Two strictly correlated electrons in a dome-shaped cloud with a super-Gaussian core

In continuous three-dimensional space, two electrons have a density ρ that is the sum of a part ∝ exp(−r³), holding 1.2, and a part ∝ (1 − r²/100) for r < 10, holding 0.8. Pairs at distance d repel with w = exp(−d/5)/d. V is the least mean repulsion of any plan, a joint distribution of the two positions with density ρ.

Bounds on the repulsion are rounded outwards (lower ones down, upper ones up). Gaps come from the printed numbers.

The distance is at most r₁ + r₂, with equality on opposite sides of the centre. Its mean is therefore at most ∫rρ ≈ 1.2·0.89298 + 0.8·6.25 ≈ 6.0716, and as w is falling and convex, V ≥ w(∫rρ) ≥ 0.0489. Convexity also makes it best to match small radii with large ones, since swapping partners brings two distances closer together whenever one pair has both larger radii. With N(r) the mean number within r, the optimal plan has N(r₁) = t and N(r₂) = 2 − t, for t uniform in (0, 1). The two radii meet at r = 1.21.

To bound its energy, cut t into K equal slices. Since w is convex, a pair's mean repulsion in a slice is at least w at its mean distance (Jensen), and at most the chord of w there, drawn across all distances that the positions' ranges allow (w at the least, if they are unbounded). For K = 5, with the chords from unrounded radii:
t | inner radius | outer radius | mean distance | repulsion ≥ | ≤
0 to 0.2 | 0 to 0.567 | 7.78 to ∞ | 0.419 + 8.60 | 0.0182 | 0.0272
0.2 to 0.4 | 0.567 to 0.740 | 6.43 to 7.78 | 0.658 + 7.11 | 0.0272 | 0.0283
0.4 to 0.6 | 0.740 to 0.884 | 4.89 to 6.43 | 0.8126 + 5.696 | 0.0418 | 0.0441
0.6 to 0.8 | 0.884 to 1.03 | 1.69 to 4.89 | 0.9559 + 3.622 | 0.0874 | 0.1240
0.8 to 1 | 1.03 to 1.21 | 1.21 to 1.69 | 1.11513 + 1.37203 | 0.2444 | 0.2508

Averaging over the slices, with the last upper bound standing for V in gap/V:
K | V ≥ | V ≤ | gap/V | time
1 | 0.0489 | 0.6484 | 698% | <0.01 s
2 | 0.0669 | 0.1319 | 76% | <0.01 s
5 | 0.08380 | 0.09488 | 13% | <0.01 s
20 | 0.08561 | 0.08667 | 1.2% | 0.03 s
100 | 0.085884 | 0.085936 | 0.061% | 0.1 s
500 | 0.08589437 | 0.08589725 | 0.0034% | 0.6 s

The dual certificate is the Kantorovich potential u, with u′(r) = w′(r + f), where f is the partner's radius, and u(∞) = 0. Then u(r₁) + u(r₂) − w(d) is greatest on the plan, where it equals 0.3340, so V = ∫ρu − 0.3340. Uncertified values:
r | N(r) | f | w(r + f) | u(r) | u(f)
0.2 | 0.010 | 9.59 | 0.0144 | 0.3332 | 0.0153
0.35 | 0.050 | 9.00 | 0.0165 | 0.3325 | 0.0180
0.51 | 0.149 | 8.146 | 0.0205 | 0.3316 | 0.0229
0.66 | 0.300 | 7.10 | 0.0273 | 0.3304 | 0.0309
0.78 | 0.454 | 6.05 | 0.0374 | 0.3291 | 0.0422
0.88 | 0.594 | 4.939 | 0.0537 | 0.3275 | 0.0601
0.99 | 0.747 | 3.035 | 0.1111 | 0.3242 | 0.1208
1.1 | 0.886 | 1.372 | 0.2467 | 0.3113 | 0.2695
1.3 | 1.071 | 1.139 | 0.2517 | 0.2804 | 0.3054
3.8 | 1.300 | 0.9552 | 0.0812 | 0.0896 | 0.3256
6.4 | 1.595 | 0.743 | 0.0335 | 0.0380 | 0.3296
8.1 | 1.844 | 0.517 | 0.0207 | 0.0232 | 0.3315